H₅⁴⁺ as a twisted bow tie: a lower bound from the local energy, built term by term

An electron moves around these fixed nuclei, with positions (x, y, z) in bohr:
  1: charge 1 at (0, 0, 0)
  2: charge 1 at (0.48, 0, 1.04)
  3: charge 1 at (−0.48, 0, 1.04)
  4: charge 1 at (0, 0.48, −1.04)
  5: charge 1 at (0, −0.48, −1.04)
E is the ground-state energy. In atomic units, without the constant repulsion between the nuclei, H = −∇²/2 + V, where V is the sum over the nuclei of −(charge)/(distance from the nucleus). Write Δ for ∇².
A variational calculation with many Gaussians gives E ≈ −3.7797 (computed). The task is to prove a lower bound without a basis set.

Terms that are alike share a coefficient, and are written as sums:
  Σ is over all the nuclei
  Σ_A is over nucleus 1
  Σ_B is over nuclei 2, 3, 4 and 5
  Σ_K is over the pairs (2, 3) and (4, 5), 0.96 apart
  Σ_L is over the pairs (1, 2), (1, 3), (1, 4) and (1, 5), 1.1 apart
  Σ_T is over the triples (1, 2, 3) and (1, 4, 5)
Inside a sum, a, b and d are the electron's distances from the first, second and third nucleus. So |∇a| = 1 and Δa = 2/a, and c = ∇a·∇b is the cosine of the angle between the directions to the two nuclei. Also r² = x² + y² + z².

The local energy of φ = exp(−S) is
  W = Hφ/φ = V + ΔS/2 − |∇S|²/2.
For any state ψ, integration by parts gives ⟨ψ|H − W|ψ⟩ = ∫|∇ψ − ψ∇φ/φ|²/2 ≥ 0, so E ≥ inf W (Barta's inequality). Here S must be finite inside the region. It may have cusps, but no kink across a surface, which would add a delta function to W. W is concave in the coefficients of S, so optimizing them is a convex problem with one constraint for each configuration, and only a few constraints are active. Adding a multiple of f to S changes W at the rate Δf/2 − ∇S·∇f. It can raise the best bound by at most its coefficient times the sum of these rates, weighted by the active constraints' Lagrange multipliers. Limits are for ε → 0⁺. Where W diverges, the constraint is that its leading coefficient is not negative, and the rates are those of that coefficient. The rates use the printed coefficients. Multipliers and optimized values are only computed. The multipliers add up to 1, apart from those where W diverges, and negligible ones are left out. “Proved” means that W ≥ the bound was verified for all configurations by interval arithmetic on boxes, with 1/r as a coordinate far away, and with each pole bounded through its coefficient. Proved bounds are rounded down, and the gaps and their percentages come from the bounds and E as printed.

Start with S = α Σ_A(a) + β Σ_B(a), a product of orbitals on all the nuclei. W's poles at the nuclei must not be negative, so α ≥ 1 and β ≥ 1. But far away all the ∇a are parallel, so |∇S|² tends to at least 25, and the best bound is only −25/2. S needs each cusp only near its own nucleus.

Each new term comes from a scan of simple ones, with additive constants sized from the variational calculation. Every candidate in turn is added, with all the coefficients roughly optimized, and one is picked by how close its bound comes to the computed E, with a penalty for a long formula. The other candidates shown are sampled afterwards, favouring those that gain, but leaving out any that beat it or nearly tie. Pairs of the candidates shown are tried too, though some may be skipped. A pair is kept only if it looks clearly better than those tried that include the term picked and have no tiny coefficient. The search also tries dropping a term that it added earlier, or changing any additive constant in it. These tries are reported only when they are adopted.

Round 1. About 130 candidates are tried for a term γf, including these:
  f = Σ_T(abd/(a + b + d)³).
  f = Σ_L(b/(0.3 + a)), Δf = Σ_L(2/(b(0.3 + a)) − 2b/(a(0.3 + a)²) − 2c/(0.3 + a)² + 2b/(0.3 + a)³).
  f = Σ_A(ln(1 + a)), Δf = Σ_A(2/(a(1 + a)) − 1/(1 + a)²).
  f = ln(2 Σ_A(exp(−1.2a)) + Σ_B(exp(−1.2a))).
  f = Σ_L(b/(1 + a)), Δf = Σ_L(2/(b(1 + a)) − 2b/(a(1 + a)²) − 2c/(1 + a)² + 2b/(1 + a)³).
  f = ln(2 Σ_A(exp(−0.5a)) + Σ_B(exp(−0.5a))).
With all the coefficients optimized again:
  f | best γ | bound
  Σ_T(abd/(a + b + d)³) | 8.1 | −4.77
  Σ_L(b/(0.3 + a)) | −0.15 | −5.49
  Σ_A(ln(1 + a)) | 6.0 | −4.50
  ln(2 Σ_A(exp(−1.2a)) + Σ_B(exp(−1.2a))) | −1.5 | −3.85
  Σ_L(b/(1 + a)) | −1.1 | −5.75
  ln(2 Σ_A(exp(−0.5a)) + Σ_B(exp(−0.5a))) | −9.4 | −3.95
Keep ln(2 Σ_A(exp(−1.2a)) + Σ_B(exp(−1.2a))), so that S = α Σ_A(a) + β Σ_B(a) + γ ln(2 Σ_A(exp(−1.2a)) + Σ_B(exp(−1.2a))).
With γ = −1.48, β = 0.193 and α = −0.17, E ≥ −3.851 is proved, which leaves a gap of 0.071 to the computed E.
At the optimum, the active constraints are:
  (1) (0, 0.5, 0.7), 0.77 from nuclei 2 and 3: multiplier 0.59
  (2) (0, 0.57, −1.48), 0.45 from nucleus 4: multiplier 0.23
  (3) (0, 0.3, 0.1), 0.32 from nucleus 1: multiplier 0.18

Round 2. About 100 candidates are tried for a term δf, including these:
  f = Σ_L(a/(0.3 + b)), Δf = Σ_L(2/(a(0.3 + b)) − 2a/(b(0.3 + b)²) − 2c/(0.3 + b)² + 2a/(0.3 + b)³).
  f = Σ_L(1/(a + b)), Δf = Σ_L(−2/(a(a + b)²) − 2/(b(a + b)²) + 4(1 + c)/(a + b)³).
  f = 1/Σ(a), for which, with m for the sum, ∇m = Σ((1)∇a), Δm = Σ(2/a) and Δf = 2|∇m|²/m³ − Δm/m².
  f = Σ_T(abd/(a + b + d)³).
  f = Σ_B(ln(2 + a²)), Δf = Σ_B(6/(2 + a²) − 4a²/(2 + a²)²).
  f = Σ_B(ln(0.2 + a²)), Δf = Σ_B(6/(0.2 + a²) − 4a²/(0.2 + a²)²).
  f = Σ_B(ln(0.3 + a)), Δf = Σ_B(2/(a(0.3 + a)) − 1/(0.3 + a)²).
With all the coefficients optimized again:
  f | rates at (1), (2), (3) | weighted sum | best δ | bound
  Σ_L(a/(0.3 + b)) | 0.25, −1.2, 5.0 | 0.77 | 0.0079 | −3.845
  Σ_L(1/(a + b)) | 0.82, 1.8, −1.8 | 0.57 | 0.0099 | −3.846
  1/Σ(a) | 0.0135, 0.115, −0.137 | 0.0098 | 0.12 | −3.849
  Σ_T(abd/(a + b + d)³) | −0.058, −0.027, 0.045 | −0.032 | −0.055 | −3.848
  Σ_B(ln(2 + a²)) | 0.83, −2.2, 1.8 | 0.31 | 0.16 | −3.814
  Σ_B(ln(0.2 + a²)) | 0.53, −4.2, 1.7 | −0.35 | −0.014 | −3.847
  Σ_B(ln(0.3 + a)) | 0.018, −2.8, 0.69 | −0.51 | −0.047 | −3.831
Keep Σ_B(ln(2 + a²)), so that S = α Σ_A(a) + β Σ_B(a) + γ ln(2 Σ_A(exp(−1.2a)) + Σ_B(exp(−1.2a))) + δ Σ_B(ln(2 + a²)).
With δ = 0.16, γ = −1.5, β = 0.092 and α = −0.19, E ≥ −3.816 is proved, which leaves a gap of 0.036.
At the optimum, the active constraints are:
  (1) (0.73, 0, −0.58), 0.93 from nucleus 1: multiplier 0.75
  (2) (0, 0.3, 0), 0.30 from nucleus 1: multiplier 0.18
  (3) (0.58, 0, 1.13), 0.13 from nucleus 2: multiplier 0.07
  (4) (ε, 0, 0), on nucleus 1: εW → α − 0.797γ − 1 (to three digits), multiplier 0.034

Round 3. About 100 candidates are tried for a term ηf, including these:
  f = ln(Σ(a)), for which, with m for the sum, ∇m = Σ((1)∇a), Δm = Σ(2/a) and Δf = Δm/m − |∇m|²/m².
  f = Σ_K((a − b)²), Δf = Σ_K(12 − 4a/b − 4b/a − 4c).
  f = Σ_L(ln(a + b)), Δf = Σ_L(2/(a(a + b)) + 2/(b(a + b)) − 2(1 + c)/(a + b)²).
  f = ln(Σ(1/(1 + a²))), for which, with m for the sum, ∇m = Σ((−2a/(1 + a²)²)∇a), Δm = Σ(8a²/(1 + a²)³ − 6/(1 + a²)²) and Δf = Δm/m − |∇m|²/m².
  f = Σ_K(1/(a + b)), Δf = Σ_K(−2/(a(a + b)²) − 2/(b(a + b)²) + 4(1 + c)/(a + b)³).
  f = Σ_K((a − b)²/(a + b)²), Δf = Σ_K(4(a − b)/(a(a + b)²) − 4(a − b)/(b(a + b)²) + 4(1 − c)/(a + b)² − 4(a − b)²/(a(a + b)³) − 4(a − b)²/(b(a + b)³) + 12(1 + c)(a − b)²/(a + b)⁴).
  f = Σ_B(ln(0.5 + a²)), Δf = Σ_B(6/(0.5 + a²) − 4a²/(0.5 + a²)²).
With all the coefficients optimized again:
  f | rates at (1), (2), (3), (4) | weighted sum | best η | bound
  ln(Σ(a)) | −0.30, 0.80, −0.085, 0.22 | −0.079 | −0.085 | −3.809
  Σ_K((a − b)²) | 0.628, 0.743, −10.6, 0 | −0.14 | no gain (meaning under about 1% of what is left to gain)
  Σ_L(ln(a + b)) | −2.1, 5.1, −0.85, 3.5 | −0.60 | −0.0061 | −3.812
  ln(Σ(1/(1 + a²))) | 0.41, −0.71, −0.44, 0 | 0.15 | 0.072 | −3.808
  Σ_K(1/(a + b)) | 0.50, 0.10, −0.98, 0 | 0.32 | 0.014 | −3.811
  Σ_K((a − b)²/(a + b)²) | 0.23, 0.14, −7.7, 0 | −0.34 | −0.0036 | −3.813
  Σ_B(ln(0.5 + a²)) | −1.4, 1.9, 1.0, 0 | −0.64 | −0.011 | −3.810
Keep ln(Σ(1/(1 + a²))), so that S = α Σ_A(a) + β Σ_B(a) + γ ln(2 Σ_A(exp(−1.2a)) + Σ_B(exp(−1.2a))) + δ Σ_B(ln(2 + a²)) + η ln(Σ(1/(1 + a²))).
With η = 0.07, δ = 0.2, γ = −1.542, β = 0.08 and α = −0.215, E ≥ −3.809 is proved, which leaves a gap of 0.029.
At the optimum, the active constraints are:
  (1) (0, 1, 0.6), 1.2 from nuclei 1, 2 and 3: multiplier 0.44
  (2) (0, 0, −0.6), 0.60 from nucleus 1: multiplier 0.23
  (3) (0, 0.35, 0.05), 0.35 from nucleus 1: multiplier 0.19
  (4) (0, 0.66, −1.2), 0.24 from nucleus 4: multiplier 0.14

Round 4. About 90 candidates are tried for a term ζf, including these:
  f = Σ_K(ln(0.2 + ab)), Δf = Σ_K(2a/(b(0.2 + ab)) + 2b/(a(0.2 + ab)) + 2c/(0.2 + ab) − a²/(0.2 + ab)² − b²/(0.2 + ab)² − 2abc/(0.2 + ab)²).
  f = Σ_T(abd/(a + b + d)³).
  f = Σ_L(ab/(a + b)), Δf = Σ_L(2a/(b(a + b)) + 2b/(a(a + b)) + 2c/(a + b) − 2a(2 + c)/(a + b)² − 2b(2 + c)/(a + b)² + 4ab(1 + c)/(a + b)³).
  f = z²/√(0.2 + r²), Δf = −7z²/((0.2 + r²)√(0.2 + r²)) + 3r²z²/((0.2 + r²)²√(0.2 + r²)) + 2/√(0.2 + r²).
  f = Σ_L(b/(1 + a)).
  f = Σ_L(ln(2 + (a − b)²)), Δf = Σ_L(4(a − b)/(a(2 + (a − b)²)) − 4(a − b)/(b(2 + (a − b)²)) + 4(1 − c)/(2 + (a − b)²) + 8(a − b)²(c − 1)/(2 + (a − b)²)²).
With all the coefficients optimized again:
  f | rates at (1), (2), (3), (4) | weighted sum | best ζ | bound
  Σ_K(ln(0.2 + ab)) | −2.1, 2.6, 0.57, 0.79 | −0.11 | −0.0084 | −3.8074
  Σ_T(abd/(a + b + d)³) | −0.020, −0.13, 0.010, 0.034 | −0.032 | −0.30 | −3.8013
  Σ_L(ab/(a + b)) | −1.9, 1.3, 2.4, −1.0 | −0.22 | −0.0094 | −3.8067
  z²/√(0.2 + r²) | 0.317, −1.35, 1.70, −1.46 | −0.052 | no gain
  Σ_L(b/(1 + a)) | 0.13, 1.2, −1.3, 0.59 | 0.17 | 0.0059 | −3.8074
  Σ_L(ln(2 + (a − b)²)) | 1.3, 2.0, −1.6, −2.1 | 0.43 | 0.017 | −3.8047
Keep Σ_T(abd/(a + b + d)³), so that S = α Σ_A(a) + β Σ_B(a) + γ ln(2 Σ_A(exp(−1.2a)) + Σ_B(exp(−1.2a))) + δ Σ_B(ln(2 + a²)) + η ln(Σ(1/(1 + a²))) + ζ Σ_T(abd/(a + b + d)³).
With ζ = −0.3, η = 0.16, δ = 0.21, γ = −1.623, β = 0.0734 and α = −0.227, E ≥ −3.803 is proved, which leaves a gap of 0.023.

So far, S = −0.227 Σ_A(a) + 0.0734 Σ_B(a) − 1.623 ln(2 Σ_A(exp(−1.2a)) + Σ_B(exp(−1.2a))) + 0.21 Σ_B(ln(2 + a²)) + 0.16 ln(Σ(1/(1 + a²))) − 0.3 Σ_T(abd/(a + b + d)³)
gives E ≥ −3.803. The gap is 0.62% of the binding energy, −E.

The search went further. Those steps are left out, as each gained little or was not proved, but they did lead to a better bound. The best one proved is E ≥ −3.7999, which leaves a gap of 0.020, and comes from
  S = −0.227 Σ_A(a) + 0.0417 Σ_B(a) − 1.65 ln(2 Σ_A(exp(−1.2a)) + Σ_B(exp(−1.2a))) + 0.26 Σ_B(ln(2 + a²)) + 0.22 ln(Σ(1/(1 + a²))) − 0.4 Σ_T(abd/(a + b + d)³) − 0.008 Σ_B(1/(0.5 + a²)).